Ising chain of five spins with a mode that stretches one bond and shortens another

With Pauli matrices X, Y, Z, and no cut-off on the quanta, whose energy is the unit,
H = h + a†a + gV(a + a†), g = 1,
h = 0.5(X₁ + X₂ + X₃ + X₄ + X₅) + 0.25(Z₁Z₂ + Z₂Z₃ + Z₃Z₄ + Z₄Z₅),
V = Z₃Z₄ − Z₄Z₅.
Enclose the lowest energy E.

Bounds are rounded outwards (lower ones down, upper ones up). Gaps come from the printed numbers.

h has the lowest level −2.626. With |A|² = A†A, dropping |a + gV|² leaves h − V² ≥ −5.819, where
V² = 2 − 2Z₃Z₅.
The bound ignores the commutators
C = [h, V] = −i(Y₃Z₄ + Z₃Y₄ − Y₄Z₅ − Z₄Y₅),
D = [V, C] = −2(X₃ + X₅) − 4X₄ + 4Z₃X₄Z₅,
C†C = 4 + 2(X₃X₄ − Y₃Y₅ − Z₃Z₅ + X₄X₅).

Eigenstates have ⟨[H, Va]⟩ = ⟨(C − V)a − gV²⟩ = 0. Adding cg times this and its adjoint turns the square into |a + g(1 − c)V − gcC|², and leaves h − g²[(1 + c²)V² − c(1 − c)D + c²C†C]. Its lowest level, a lower bound on E for any c, is at least −5.641 at c = 0.02, −5.558 at 0.03, −5.403 at 0.05, −5.467 at 0.1 and −5.881 at 0.15 (near the best of eleven values tried, 20 ms in all). For c = 0.05 the operator is
h − 1.0025V² + 0.0475D − 0.0025C†C = −2.015 + 0.5(X₁ + X₂) + 0.405(X₃ + X₅) + 0.31X₄ + 0.25(Z₁Z₂ + Z₂Z₃ + Z₃Z₄ + Z₄Z₅) − 0.005(X₃X₄ − Y₃Y₅ + X₄X₅) + 2.01Z₃Z₅ + 0.19Z₃X₄Z₅.

The adiabatic bound works with the coordinate q = (a + a†)/2 instead. The zero-point energy of an oscillator of frequency κ gives a†a ≥ (1 − κ²)q² − (1 − κ)/2, and what is left can be minimized at each q. The lowest level of h + 2qV is concave in q, so it lies above its chords, and its slope is at most 4 in size. At q = −2.4, −2, …, 2.4 it is at least −10.764, −9.179, −7.602, −6.042, −4.528, −3.198, −2.626, −3.203, −4.53, −6.043, −7.603, −9.179, −10.764. With κ = 0.05 the worst piece is −1.299 − 3.94q + 0.9975q² − 0.475, at q ≈ 1.975, so E ≥ −5.665. A finer and wider grid gives −5.665 at κ = 0.05, and a coherent state at q = 2 gives E ≤ −5.178.

Ritz gives −3.273 with 1 quantum, −3.825 with 2, −4.611 with 4, −5.131 with 8 and −5.1869032 with 16. From below, E ≥ x if every 32×32 pivot Fₙ = h + n − x − (n + 1)g²VFₙ₊₁⁻¹V is positive, where a completed square shows Fₙ ≥ n/2 for large n. With that and Ritz at 34 quanta, E is in [−5.1869124, −5.1869123] (0.1 s). Relative to the shift from h's level (≈ 2.56) the gaps are 25% (square), 8.4% (commutator) and 19% (adiabatic).

uncertified means | h | V² | D | C†C
lowest level at c = 0 | −2.02 | 3.79 | 9.31 | 5.88
at c = 0.05 | −1.99 | 3.83 | 9.23 | 5.75
Ritz state, with ⟨a†a⟩ ≈ 3.9 | −1.29 | 3.95 | 1.22 | 6.39

As g varies, with the lower bounds on the left:
g | square | commutator (c) | adiabatic (κ) | E | coherent state
0.25 | −2.748 | −2.694 (0.2) | −2.693 (0.88) | [−2.667, −2.666] | −2.625
0.5 | −3.211 | −2.949 (0.25) | −2.966 (0.4) | [−2.843, −2.842] | −2.626
0.75 | −4.213 | −3.663 (0.15) | −3.979 (0.1) | [−3.562, −3.561] | −3.507
1 | −5.819 | −5.403 (0.05) | −5.665 (0.05) | [−5.187, −5.186] | −5.178
1.5 | −10.698 | −10.188 (0.03) | −10.628 (0.05) | [−10.132, −10.131] | −10.130
2 | −17.653 | −17.261 (0.02) | −17.615 (0) | [−17.115, −17.114] | −17.114